Pair binding on a seven-site cluster with 11 bonds in the repulsive Hubbard model, over a range of U

The seven sites have one orbital each, and the 11 bonds are 1–2–3–4–5–6, 1–3, 1–4, 2–5, 2–6, 2–7 and 4–6. The Hamiltonian is H = −t Σ hᵢⱼ + U Σ nᵢ↑nᵢ↓, where hᵢⱼ = Σσ (c†ᵢσ cⱼσ + h.c.) hops along a bond. Here t = 1, so energies are in units of t.

E(N) is the lowest energy of this finite model with N electrons, and Δ = E(12) + E(10) − 2E(11) is negative when a pair binds. What is its sign throughout 4 ≤ U ≤ 12?

Lower bounds are rounded down, and intervals where Δ's sign is proved are rounded inwards. Percentages come from the printed intervals.

The one-electron levels are −3.436, −1, −0.716, 0.650, 1 (twice) and 2.502, so 11 free electrons leave an open shell, with three in the two orbitals at 1. Values on a grid prove nothing in between, but each E is a minimum of functions linear in U, and so is concave. It therefore lies above the chord through any two lower bounds, between their points, and below the straight line ⟨H(U)⟩ of any one trial state, whose slope is that state's number of doubly occupied sites. The lower bounds below come from verified Cholesky factorizations (the numbers of multiplets are 441 for N = 10, 147 for N = 11 and 49 for N = 12; 0.3 s in all), and the lines from the lowest state at each point, rounded upwards.

U | E(10) ≥ | line above E(10) | E(11) ≥ | line above E(11) | E(12) ≥ | line above E(12)
4 | 5.9006 | −6.5878 + 3.1222U | 10.7040 | −5.6832 + 4.0969U | 15.4894 | −4.7901 + 5.0699U
5 | 9.0089 | −6.4712 + 3.0961U | 14.7899 | −5.591 + 4.0762U | 20.5520 | −4.728 + 5.0561U
6 | 12.0950 | −6.3672 + 3.0771U | 18.8582 | −5.5086 + 4.0612U | 25.6026 | −4.6715 + 5.0458U
6.9 | 14.8583 | −6.2844 + 3.0642U | 22.5084 | −5.4429 + 4.051U | 30.1404 | −4.6258 + 5.0386U
8 | 18.2220 | −6.1956 + 3.0523U | 26.9590 | −5.3725 + 4.0415U | 35.6789 | −4.5759 + 5.0319U
10 | 24.3105 | −6.0637 + 3.0375U | 35.0292 | −5.2678 + 4.0298U | 45.7335 | −4.4999 + 5.0234U
12 | 30.3752 | −5.9608 + 3.0281U | 43.0807 | −5.1862 + 4.0223U | 55.7743 | −4.4391 + 5.0178U

The lines above the mean of E(10) and E(12) from U = 10 and 12 meet at U ≈ 10.913333, at a height of 38.7038. The rival chord, under E(11), is at 38.7061 there and clears both ends too, so Δ < 0 on that whole interval. The points were chosen one at a time, each near the middle of a long stretch that was still open. Using every interval's chords and the lines from its two ends, they decide this much:

point added | proved | share of the range left open
4 and 12 | Δ < 0 on (4, 4.17) and (11.79, 12) | 95%
8 | Δ < 0 on (4, 4.27), (7.64, 8.68) and (11.3, 12) | 75%
6 | Δ < 0 on (4, 4.46), (5.44, 6.8), (7.05, 8.68) and (11.3, 12) | 48%
10 | Δ < 0 on (4, 4.46), (5.44, 6.8) and (7.05, 12) | 15%
5 | Δ < 0 on (4, 6.8) and (7.05, 12) | 3.1%
6.9 | Δ < 0 on (4, 12) | 0%

Repulsion alone thus binds a pair here: at U = 5, two copies of the cluster gain at least 0.0180 (in units of t) by holding 10 and 12 electrons instead of 11 each.